A two-dimensional exciton near a dielectric interface

At the distance d = 0.25 begins a medium with 1/3 times the permittivity, so v = 1/r + 0.5/√(r² + 0.25). In excitonic units the relative motion in the continuum plane has H = −½∇² + V, with V = −v. Enclose E, the third level with angular momentum m = 0.

Bounds are rounded outwards (lower ones down, upper ones up), and coefficients so as to lower each tangent and raise the parabola. Gaps and percentages come from the printed numbers.

Near 0, v ≈ 1/r + 1, and far out v ≈ 1.5/r − 0.0625/r³. Since V ≥ −1.5/r, the Coulomb level with two nodes, n = 5/2, gives E ≥ −1.5²/(2·2.5²) = −9/50. V is convex in 1/r, so it lies above its tangent at r = 4.3, −0.0016 − 1.491/r. Hence E ≥ −0.0016 − 1.491²/(2·2.5²) ≥ −0.1795. V is concave in r², so it lies below the parabola −0.1405 + 0.0001831r² that touches at r = 16. Its frequency is ω = √0.0003662, so E ≤ −0.1405 + 5ω ≤ −0.0448.

Some values, each from the unrounded v:
r | r·v | V | tangent | parabola
0.2 | 1.19 | −5.93 | −7.46 | −0.140
0.7 | 1.41 | −2.01 | −2.13 | −0.140
2 | 1.49 | −0.743 | −0.747 | −0.140
3 | 1.49 | −0.498 | −0.499 | −0.139
5 | 1.50 | −0.300 | −0.300 | −0.136
7 | 1.50 | −0.214 | −0.215 | −0.132
10 | 1.50 | −0.150 | −0.151 | −0.122
20 | 1.50 | −0.0750 | −0.0762 | −0.0673
30 | 1.50 | −0.0500 | −0.0513 | 0.0243

Temple's E ≥ ⟨H⟩ − variance/(ρ − ⟨H⟩) needs a floor ρ under all but three levels of m = 0. The tangent at r = 8.2, with n = 7/2, gives −0.0003 − 1.498²/(2·3.5²) ≥ −0.0919. That is used as ρ.

Lehmann's and Ritz's bounds from (1 + (α − 2)r)exp(−αr), with a geometric sequence of α chosen afresh in each row. The moments (uncertified) are Ritz's, and the variance is that of the mixture with the highest Temple bound. Gaps are relative to the binding at the best upper bound.
functions | first α | ratio | ⟨r⟩ | ⟨v⟩ | variance | lower | upper | gap/binding | seconds, given the α
3 | 0.39 | 2 | 7.34 | 0.308 | 8.8e-5 | −0.1632 | −0.1618 | 0.0086 | 0.06
4 | 0.4 | 1.5 | 7.24 | 0.316 | 9.8e-5 | −0.1631 | −0.1618 | 0.0080 | 0.06
5 | 0.5 | 1.3 | 7.02 | 0.317 | 1.8e-5 | −0.16262 | −0.16242 | 0.0012 | 0.07
7 | 0.5 | 1.3 | 7.00 | 0.318 | 5.1e-6 | −0.162511 | −0.162440 | 4.4e-4 | 0.2
10 | 0.4 | 1.3 | 7.00 | 0.318 | 9.3e-8 | −0.16244239 | −0.16244173 | 4.1e-6 | 0.1
14 | 0.3 | 1.3 | 7.00 | 0.318 | 4.6e-10 | −0.1624418022 | −0.1624417971 | 3.1e-8 | 0.1

So −0.1624418022 ≤ E ≤ −0.1624417971. Half of the variance comes from r < 6.7 with three functions, and from r < 14 with 14. Relative to the binding energy, the earlier lower bounds fall short of the best upper one by 11% (Coulomb) and 11% (tangent).

Varying d:
d | tangent | parabola | lower | upper
0.0875 | −0.18 | −0.0449 | −0.16929 | −0.16928
0.175 | −0.1799 | −0.0449 | −0.16494 | −0.16492
0.25 | −0.1795 | −0.0448 | −0.16245 | −0.16244
0.35 | −0.1785 | −0.0448 | −0.15987 | −0.15986
0.7 | −0.1742 | −0.0447 | −0.15311 | −0.15310